Local-energy lower bounds in the triplet M = 0⁻ sector of charges −1, −1, +3/2 with masses 1, 1, ∞ in a plane

Particles 1, 2 and 3 have charges −1, −1, +3/2 and masses 1, 1, ∞, and move in a continuous plane, with 1/r potentials. The first two are identical, with spin ½. With ħ = 1,
H = p₁²/2 + p₂²/2 − 1.5/r₁ − 1.5/r₂ + 1/r₁₂,
where r₁ and r₂ are measured from particle 3.
The triplet M = 0⁻ sector has angular momentum 0, odd parity under reflection and antisymmetry in the positions of 1 and 2. It has no s orbitals, so its continuum starts at E∞ = −0.5, the 2p energy of the pair (1, 3). Bound the bottom E₁ of its spectrum from below without knowing any higher level, with gaps relative to the binding energy B = E∞ − E₁.

Bounds and the final range are rounded outwards (lower ends down, upper ends up). Gaps come from the printed numbers.

Barta's inequality. Every function of the sector is A times a function of r₁, r₂, r₁₂, with A = x₁y₂ − y₁x₂. Take φ = N exp(−S) with N = A, which needn't be normalizable. Writing ψ = φf gives ⟨H⟩ = ∫ |φ|² Σᵢ|∇ᵢf|²/(2mᵢ) + ⟨Hφ/φ⟩, so E₁ is at least the infimum of the local energy Hφ/φ = V + Σᵢ(ΔᵢS − |∇ᵢS|² + 2∇ᵢS·∇ᵢN/N)/(2mᵢ), as the kinetic energy annihilates N. The poles of the potential V cancel if S's slope in each distance is exactly that pair's reduced mass times its attraction, divided by ½ (in a plane) plus the order of N's zero where that pair meets, here 1 × 1.5/1.5 and −0.5 × 1/1.5. That gives S₀ = r₁ + r₂ − (1/3)r₁₂ and, with θᵢ the angle at particle i,
Hφ/φ = −10/9 + (1/3) cos θ₁ + (1/3) cos θ₂.
This is least on a straight line, since a stationary triangle would need all three cosines' coefficients to share a strict sign. With particle 1, 2 or 3 in the middle it is −10/9, −10/9 or −4/9, so E₁ ≥ −10/9. Dropping the repulsion gives −1, which is better. From above, 154 Hylleraas terms give E₁ ≤ −0.638756, which sets the scale B ≈ 0.1388.

Cubic corrections. Take S = S₀ + P/(ℓ² + r₁² + r₂²) with ℓ = 3, where the cubic P leaves those slopes unchanged wherever two particles meet. Hφ/φ is concave in P, so the best P solves a convex problem. Its terms were dropped one at a time, always the one least missed on a sample of triangles. The table admits them in the reverse order, and gives the best bound so far:
term added | E₁ ≥ | gap/B
(r₁ + r₂)(r₁r₂ − r₁₂²) | −10/9 | 3.4
r₁₂² | −0.974 | 2.4
(r₁³ + r₂³) | −0.837 | 1.4
[r₁r₂(r₁ + r₂ − r₁₂) + r₁₂(r₁² + r₂²)/2] | −0.836 | 1.4
r₁₂³ | −0.764 | 0.90
(r₁² + r₂²) | −0.74 | 0.73
With all the terms, ℓ = 1 gives −0.768, ℓ = 7 gives −0.762 and ℓ = 20 gives −0.885.

Certificates. Clearing denominators turns Hφ/φ − E into a polynomial of degree 11, and its Bernstein coefficients are checked to be nonnegative on boxes of size and shape that cover all triangles, however large. With P's coefficients rounded, which can cost a little,
P = 0.43r₁₂² − 0.14(r₁ + r₂)(r₁r₂ − r₁₂²) proves E₁ ≥ −0.977;
P = 0.48r₁₂² − 0.22(r₁³ + r₂³) − 0.074(r₁ + r₂)(r₁r₂ − r₁₂²) proves E₁ ≥ −0.84;
P = 0.68(r₁² + r₂²) + 0.21r₁₂² − 0.44(r₁³ + r₂³) − 0.14r₁₂³ − 0.25(r₁ + r₂)(r₁r₂ − r₁₂²) + 0.27[r₁r₂(r₁ + r₂ − r₁₂) + r₁₂(r₁² + r₂²)/2] proves E₁ ≥ −0.741. On a few triangles, the local energy of S₀ compares as follows with that for the last P, whose three parts use the unrounded slopes:
r₁, r₂, r₁₂ | Hφ/φ for S₀ | S's three slopes | V | terms linear in S | quadratic term | Hφ/φ
1, 2, 1 | −1.11 | 1.01, 0.851, −0.217 | −1.25 | 1.47 | −0.95 | −0.73
1, 2, 2 | −0.74 | 1.02, 0.882, −0.169 | −1.750 | 1.864 | −0.765 | −0.651
1, 2, 3 | −0.44 | 1.07, 0.944, −0.182 | −1.92 | 2.07 | −0.68 | −0.53
1, 5, 6 | −0.44 | 1.08, 0.642, −0.117 | −1.6333 | 1.7556 | −0.6024 | −0.4801
2, 10, 10 | −0.75 | 1.06, 0.530, −0.0604 | −0.80 | 0.85 | −0.67 | −0.62
6, 8, 10 | −0.64 | 0.851, 0.631, −0.0330 | −0.3375 | 0.2635 | −0.5286 | −0.6026

What holds the cubic bound down at ℓ = 3. The dual optimum (uncertified) is a distribution over the triangles where Hφ/φ is least, here with r₁ ≤ r₂. Each row merges nearby triangles and shows the heaviest:
weight | r₁, r₂, r₁₂
63% | 2.41, 2.41, 4.02
18% | 0.45, 2.07, 1.62 (flat)
16% | infinitely large, as 1.00 : 1.00 : ≈ 0 (flat)
3% | infinitely large, as ≈ 0 : 1.00 : 1.00 (flat)
< 1% | all others

Higher degrees. Take S = S₀ + P/(ℓ² + r₁² + r₂²)ⁿ, with P of degree 2n + 1 and ℓ from a coarse scan:
n | coefficients | ℓ | E₁ ≥ | gap/B | seconds
1 | 6 | 3 | −0.74 | 0.73 | 0.3
2 | 23 | 3 | −0.6566 | 0.13 | 2
3 | 55 | 3 | −0.64177 | 0.022 | 5
4 | 106 | 3 | −0.639294 | 0.0039 | 30
So −0.639294 ≤ E₁ ≤ −0.638756. The binding energy lies between 0.138756 and 0.139294.